A triangle in the magnetic field B = 2

The vertices are (0, 0), (6, 5) and (2, 5). Bound the lowest eigenvalue λ₁ of the continuum (−i∇ − A)², with curl A = B and hard walls.

Bounds, including that on |A|, are rounded outwards (lower ones down, upper ones up). Percentages come from the printed bounds.

The flux is 2×10/2π = 3.18 quanta. Take A = B(0.3x − 0.5y + 1.1, 0.5x − 0.3y − 0.4).

corner | A/B | squared
(0, 0) | (1.1, −0.4) | 1.37
(6, 5) | (0.4, 1.1) | 1.37
(2, 5) | (−0.8, −0.9) | 1.45

So |A| ≤ 1.21B, and by the triangle inequality no √λₙ moves faster than 1.21 per unit of B. If the bound so carried for level n exceeds Ritz value n − 1, Lehmann–Goerisch restores tight lower bounds below n. Each step thus spends at least one level. At B = 0, where Lehmann–Goerisch starts the chain from Liu's bound on a higher level, 2.9225 ≤ λ₁ ≤ 2.9226. Each row carries one bound to the next field, checks it against the Ritz value below it, and encloses λ₁ there.

at the old B | new B | carried bound | Ritz | λ₁
λ₂₃ ≥ 38.05 | 0.02 | (√38.05 − 0.0242)² ≥ 37.75 | λ₂₂ ≤ 36.49 | 2.922 to 2.923
λ₂₁ ≥ 35.39 | 0.06 | (√35.39 − 0.0484)² ≥ 34.81 | λ₂₀ ≤ 33.68 | 2.922 to 2.923
λ₂₀ ≥ 33.38 | 0.08 | (√33.38 − 0.0242)² ≥ 33.10 | λ₁₉ ≤ 32.13 | 2.923 to 2.924
λ₁₉ ≥ 31.81 | 0.1 | (√31.81 − 0.0242)² ≥ 31.53 | λ₁₈ ≤ 31.12 | 2.923 to 2.924
λ₁₈ ≥ 30.52 | 0.12 | (√30.52 − 0.0242)² ≥ 30.25 | λ₁₇ ≤ 29.72 | 2.924 to 2.925
λ₁₇ ≥ 29.44 | 0.26 | (√29.44 − 0.1694)² ≥ 27.63 | λ₁₆ ≤ 27.24 | 2.929 to 2.930
λ₁₅ ≥ 26.77 | 0.32 | (√26.77 − 0.0726)² ≥ 26.02 | λ₁₄ ≤ 25.50 | 2.933 to 2.934
λ₁₄ ≥ 25.35 | 0.48 | (√25.35 − 0.1936)² ≥ 23.43 | λ₁₃ ≤ 23.05 | 2.947 to 2.948
λ₁₃ ≥ 22.92 | 0.54 | (√22.92 − 0.0726)² ≥ 22.23 | λ₁₂ ≤ 21.99 | 2.953 to 2.954
λ₁₂ ≥ 21.82 | 0.66 | (√21.82 − 0.1452)² ≥ 20.48 | λ₁₁ ≤ 20.17 | 2.969 to 2.970
λ₁₁ ≥ 20.09 | 0.76 | (√20.09 − 0.121)² ≥ 19.01 | λ₁₀ ≤ 18.80 | 2.984 to 2.985
λ₁₀ ≥ 18.73 | 0.88 | (√18.73 − 0.1452)² ≥ 17.49 | λ₉ ≤ 17.39 | 3.005 to 3.006
λ₉ ≥ 17.29 | 1.06 | (√17.29 − 0.2178)² ≥ 15.52 | λ₈ ≤ 15.42 | 3.043 to 3.044
λ₈ ≥ 15.37 | 1.16 | (√15.37 − 0.121)² ≥ 14.43 | λ₇ ≤ 14.36 | 3.066 to 3.067
λ₇ ≥ 14.31 | 1.4 | (√14.31 − 0.2904)² ≥ 12.19 | λ₆ ≤ 12.10 | 3.131 to 3.132
λ₆ ≥ 12.07 | 1.56 | (√12.07 − 0.1936)² ≥ 10.76 | λ₅ ≤ 10.63 | 3.181 to 3.182
λ₅ ≥ 10.62 | 1.74 | (√10.62 − 0.2178)² ≥ 9.247 | λ₄ ≤ 9.176 | 3.243 to 3.244
λ₄ ≥ 9.165 | 2 | (√9.165 − 0.3146)² ≥ 7.359 | λ₃ ≤ 7.037 | 3.34459 to 3.34461

After 18 steps with 526 quintic functions (3.8 s), 3.34459 ≤ λ₁ ≤ 3.34461, a width of 0.0047% of the magnetic shift, which is about 3.34461 − 2.9225 = 0.42211. Also 5.123 ≤ λ₂ ≤ 5.124 and 7.035 ≤ λ₃ ≤ 7.037. The Landau bound λ₁ ≥ B reaches 60% of λ₁, and the diamagnetic bound, which is the field-free 2.9225, reaches 87%. Uncertified, the field-free state has the position covariance C ≈ [0.308, 0.135; 0.135, 0.282], so its shift B² det C/tr C ≈ 0.465 in the best linear gauge is 1.10 times the true one.